The magnetization curve of the spin-(½, ½, 3/2) Heisenberg triangular tube

Each cell n ∈ ℤ has spins aₙ, bₙ and cₙ of lengths ½, ½ and 3/2 (ħ = 1), and

H = H₀ − h Sᶻ_total, with H₀ = Σₙ [aₙ·aₙ₊₁ + bₙ·bₙ₊₁ + cₙ·cₙ₊₁ + aₙ·bₙ + bₙ·cₙ + aₙ·cₙ].

Bound M, the ground state's Sᶻ per cell, for h ≥ 0.

Bounds on energies, M and h are rounded outwards (lower ones down, upper ones up). Widths come from the printed bounds.

Let e(h) be the ground-state energy per cell. At h = 4.8, the translates of

K = a₂·a₃ + b₁·b₂ + c₁·c₂ + a₂·b₂ + 0.25 b₁·c₁ + 0.75 b₂·c₂ + a₂·c₂ − 4.25 aᶻ₂ − 0.55 aᶻ₃ − 1.75 bᶻ₁ − 3.05 bᶻ₂ − 2 cᶻ₁ − 2.8 cᶻ₂

add up to H. The lowest sectors of K begin at −8.593 for total Sᶻ = 1 (46 states), −9.168 for 2 (32), −9.1851 for 3 (17) and −8.822 for 4 (6). So e(4.8) ≥ −9.186.

Below, L ≤ e comes in the same way from clusters of up to nine spins, with optimized weights. These are separate certificates, which are not printed, and L(4.8) = −8.874 improves on the bound from K. A matrix-product state with ⟨H₀⟩ ≤ ε and magnetization m (both rounded safely) gives e ≤ U = ε − hm, rounded up. Reversing all spins shows that M ≥ 0 for h > 0. A ground state at h is a trial state at h′, so (h′ − h)M ≤ U(h) − L(h′), and the best h′ on each side gives the last column. A cluster certificate proves M = 2.5 for h > 7.387.

h | ε | m | U | L | proved M
0 | −4.9275 | 0 | −4.9275 | −5.153 | within ±0.37
0.6 | −4.8786 | 0.1529 | −4.9703 | −5.212 | 0 to 0.56
1.2 | −4.7016 | 0.3482 | −5.1194 | −5.369 | 0 to 0.76
1.8 | −4.3849 | 0.559 | −5.3911 | −5.64 | 0.14 to 0.95
2.4 | −3.9235 | 0.7785 | −5.7919 | −6.021 | 0.35 to 1.18
3 | −3.3191 | 1.0024 | −6.3263 | −6.527 | 0.57 to 1.38
3.6 | −2.5906 | 1.2232 | −6.9941 | −7.197 | 0.81 to 1.57
4.2 | −1.7688 | 1.4341 | −7.792 | −7.974 | 1.05 to 1.77
4.8 | −0.8758 | 1.6327 | −8.7127 | −8.874 | 1.26 to 1.92
5.4 | 0.0832 | 1.8208 | −9.7491 | −9.911 | 1.47 to 2.10
6 | 1.1185 | 2.0025 | −10.8965 | −11.011 | 1.68 to 2.23
6.6 | 2.2439 | 2.1811 | −12.1513 | −12.26201 | 1.90 to 2.36
7.2 | 3.5644 | 2.3722 | −13.5154 | −13.56201 | 2.08 to 2.48
7.8 | 4.5 | 2.5 | −15 | −15 | 2.5

The trial magnetization rises at every step of this grid until it saturates.

At h = 3.6, the rows 2.4 and 4.8 give (−6.021 + 6.9941)/1.2 ≤ M ≤ (−6.9941 + 8.874)/1.2. That interval depends on the cluster (a run of sites in the order a₁, b₁, c₁, a₂, …) as follows.

best of up to three clusters of each length, by the sum of both L | L(2.4) | L(4.8) | M(3.6) | width, as a part of saturation | time
a₁…c₂ | −6.49 | −9.169 | 0.42 to 1.82 | 56% | 0.08 s
c₁…c₃ | −6.135 | −8.882 | 0.71 to 1.58 | 35% | 0.6 s
b₁…c₃ | −6.09 | −8.878 | 0.75 to 1.57 | 33% | 2 s
first table (up to 9 spins) | −6.021 | −8.874 | 0.81 to 1.57 | 30% | 4 s

The rounded table can't prove an exactly flat plateau, but it limits how wide one can be. A state of magnetization M has ⟨H₀⟩ ≥ L + hM for every row of the first table. To be a ground state it must lie at or below every trial energy, which is possible only between the fields listed here for chosen values of M.

M | ⟨H₀⟩ ≥ | lowest h | highest h
1/2 | −4.74 | (−4.74 + 4.8786)/(0.5 − 0.1529) ≥ 0.39 | (−3.3191 + 4.74)/(1.0024 − 0.5) ≤ 2.83
3/2 | −1.674 | (−1.674 + 2.5906)/(1.5 − 1.2232) ≥ 3.31 | (0.0832 + 1.674)/(1.8208 − 1.5) ≤ 5.48